A characteristic polynomial for the quantum dimer model on a graph of six sites and nine bonds

The bonds ⟨ij⟩ are 1–2, 1–3, 2–4, 2–5, 3–4, 3–5, 3–6, 4–5, 5–6. The states are the coverings of all sites by disjoint bonds. Each way of re-pairing two dimers has amplitude −t, and adds v to the energy of the covering that allows it. Enclose the lowest eigenvalue E₀ for
  (a) t = 2; v = −1
  (b) t = 3; v = −2
  (c) t = 3; v = 1
  (d) t = 3; v = −1

(a) No off-diagonal element is positive, so by Perron–Frobenius some ground state is nonnegative and has every symmetry. The amplitudes are ψ₁ on [1–2 3–4 5–6], ψ₂ on [1–2 3–6 4–5], ψ₃ on [1–3 2–4 5–6]. On the amplitudes, H acts as
  (Hψ)₁ = −2ψ₁ − 2ψ₂ − 2ψ₃
  (Hψ)₂ = −2ψ₁ − ψ₂
  (Hψ)₃ = −2ψ₁ − ψ₃
The sums of the principal minors, size by size, are −2 − 1 − 1 = −4; −2 − 2 + 1 = −3; 6. So q(x) = det(x − H) = x³ + 4x² − 3x − 6 = (x + 1)(x² + 3x − 6). The lowest root is E₀ = −3/2 − √33/2 ≈ −4.3723.

(b) Now
  (Hψ)₁ = −4ψ₁ − 3ψ₂ − 3ψ₃
  (Hψ)₂ = −3ψ₁ − 2ψ₂
  (Hψ)₃ = −3ψ₁ − 2ψ₃
The minors add to −4 − 2 − 2 = −8; −1 − 1 + 4 = 2; 20. So q(x) = x³ + 8x² + 2x − 20 = (x + 2)(x² + 6x − 10). The lowest root is E₀ = −3 − √19 ≈ −7.3589.

(c) Now
  (Hψ)₁ = 2ψ₁ − 3ψ₂ − 3ψ₃
  (Hψ)₂ = −3ψ₁ + ψ₂
  (Hψ)₃ = −3ψ₁ + ψ₃
The minors add to 2 + 1 + 1 = 4; −7 − 7 + 1 = −13; −16. So q(x) = x³ − 4x² − 13x + 16 = (x − 1)(x² − 3x − 16). The lowest root is E₀ = 3/2 − √73/2 ≈ −2.7720.

(d) Now
  (Hψ)₁ = −2ψ₁ − 3ψ₂ − 3ψ₃
  (Hψ)₂ = −3ψ₁ − ψ₂
  (Hψ)₃ = −3ψ₁ − ψ₃
The minors add to −2 − 1 − 1 = −4; −7 − 7 + 1 = −13; 16. So q(x) = x³ + 4x² − 13x − 16 = (x + 1)(x² + 3x − 16). The lowest root is E₀ = −3/2 − √73/2 ≈ −5.7720.